Handy–Bessis bounds for a linear rotor in the potential 50 cos θ, with M = 0

A linear rigid rotor at an angle θ to a field has H = J² + V, with V = 50 cos θ, in units of its rotational constant. Its angular momentum about the field is M = 0, and J is not truncated. Bound the lowest level of this sector, E₀.

Bounds, including derived ones, are rounded outwards (lower ones down, upper ones up). Widths and widening factors come from the printed numbers.

Let z = cos θ, with a prime for d/dz. The lowest state has no node, so μₜ = ∫zᵗψ dz are the moments of a positive measure. For a test function h, (H − E)h = R with
  R = (z² − 1)h″ + 2zh′ + (50z − E)h.
At E = E₀, ∫Rψ dz = 0. Taking h = zᵗ gives
  50μₜ₊₁ + [t(t + 1) − E]μₜ − t(t − 1)μₜ₋₂ = 0
With μ₀ = 1, in terms of E alone,
  μ₁ = 0.02E
  μ₂ = (−2E + E²)/2500
  μ₃ = (5000 + 12E − 8E² + E³)/125000
  μ₄ = (−60000 + 19856E + 108E² − 20E³ + E⁴)/6250000
  μ₅ = (1200000 − 517120E + 47696E² + 508E³ − 40E⁴ + E⁵)/312500000

Their Hankel matrix must be positive, also when weighted by 1 − z². For instance,
  μ₂ − μ₁² = −0.0008E ≥ 0
  μ₂μ₄ − μ₃² = (−12500000 − 9928E² + 4916E³ + 30E⁴ − 3E⁵)/7812500000 ≥ 0
Where that fails, some h has R > 0, which the integral above forbids at E₀. At E = −44,
  h = −z³ + 6z² + 8z + 3.2
  h′ = −3z² + 12z + 8
  h″ = −6z + 12
  R = −50z⁴ + 244z³ + 700z² + 534z + 128.8
R is positive for −1 < z < 1. As h > 0 too, the local energy E + R/h exceeds E, and E₀ > −44 (Barta).
At E = −40.8,
  h = −z⁵ − 0.4z⁴ + 0.7z³ + 1.2z² + 0.53z + 0.117
  h′ = −5z⁴ − 1.6z³ + 2.1z² + 2.4z + 0.53
  h″ = −20z³ − 4.8z² + 4.2z + 2.4
  R = −50z⁶ − 90.8z⁵ + 10.68z⁴ + 116.96z³ + 87.46z² + 24.334z + 2.3736
R is positive for −1 < z < 1, with minimum 0.0044 at z ≈ −0.753. Also h > 0, so E₀ > −40.8.
At E = −38,
  h = z³ + z² + 0.4z + 0.09
  h′ = 3z² + 2z + 0.4
  h″ = 6z + 2
  R = 50z⁴ + 100z³ + 64z² + 14.5z + 1.42
R is positive for −1 < z < 1, with minimum 0.021 at z ≈ −0.842. Here h changes sign at z ≈ −0.577. Kept only where h < 0, so that hR < 0, the test function is a trial state of energy below E, so E₀ < −38.
At E = −40.3,
  h = z⁵ + z⁴ + 0.6z³ + 0.05z² + 0.06z + 0.021
  h′ = 5z⁴ + 4z³ + 1.8z² + 0.1z + 0.06
  h″ = 20z³ + 12z² + 3.6z + 0.1
  R = 50z⁶ + 120.3z⁵ + 90.3z⁴ + 13.88z³ − 6.685z² − 0.012z + 0.7463
R is positive for −1 < z < 1, with minimum 0.0055 at z ≈ −0.896. Here h changes sign at z ≈ −0.275, so E₀ < −40.3.
The table has the best bounds found as more moments are used, each with an exactly checked h. Diagonalization guides the search for E. The interval's width is relative to the first excitation energy in this sector, E₁ − E₀ ≈ 18.9.

moments up to | matrix size | E₀ | width | seconds
z² | 2 | [−49.1, 0.1] | 2.6 | 0.03
z⁴ | 3 | [−42.8, −38.7] | 0.22 | 0.04
z⁶ | 4 | [−40.75, −40.38] | 0.020 | 0.03
z⁸ | 5 | [−40.518, −40.500] | 9.5×10⁻⁴ | 0.04
z¹⁰ | 6 | [−40.50707, −40.50660] | 2.5×10⁻⁵ | 0.05
z¹² | 7 | [−40.5067842, −40.5067759] | 4.4×10⁻⁷ | 0.05
z¹⁴ | 8 | [−40.5067794, −40.5067792] | 1.1×10⁻⁸ | 0.06

With moments up to z⁶: leaving out the matrix weighted by 1 − z² widens the interval to [−62.6, −40.38], by a factor of 60.

E₀ is concave in the coefficient of z in V, with slope ⟨z⟩. The same method gives E₀ ≥ −36.020348 at 45 and E₀ ≥ −45.018349 at 55. The chords to E₀ ≤ −40.5067792 at 50 put ⟨z⟩ in [−0.9024, −0.8972], and diagonalization gives −0.8999.

Let E* be the lowest level for M = 1. With test functions (1 − z²)^(1/2) h,
  R = (z² − 1)h″ + 4zh′ + (50z + 2 − E)h
  50μₜ₊₁ + [(t + 1)(t + 2) − E]μₜ − t(t − 1)μₜ₋₂ = 0
  μ₁ = −0.04 + 0.02E
  μ₂ = (12 − 8E + E²)/2500
  μ₃ = (4856 + 108E − 20E² + E³)/125000
At E = −31.2,
  h = −z⁵ + 0.7z³ + z² + 0.3z + 0.086
  h′ = −5z⁴ + 2.1z² + 2z + 0.3
  h″ = −20z³ + 4.2z + 2
  R = −50z⁶ − 73.2z⁵ + 35z⁴ + 105.84z³ + 58.2z² + 11.26z + 0.8552
R is positive for −1 < z < 1, with minimum 0.012 at z ≈ −0.694. Also h > 0, so E* > −31.2.
At E = −30.2,
  h = z⁵ + z⁴ + 0.9z³ + 0.2z² + 0.12z + 0.018
  h′ = 5z⁴ + 4z³ + 2.7z² + 0.4z + 0.12
  h″ = 20z³ + 12z² + 5.4z + 0.4
  R = 50z⁶ + 122.2z⁵ + 105.2z⁴ + 35.18z³ + 2.44z² − 0.156z + 0.1796
R is positive for −1 < z < 1, with minimum 0.0076 at z ≈ −0.500. Here h changes sign at z ≈ −0.167, so E* < −30.2.
Moments up to z¹⁴ put E* in [−30.4913687, −30.4913685], and E* − E₀ in [10.0154105, 10.0154109].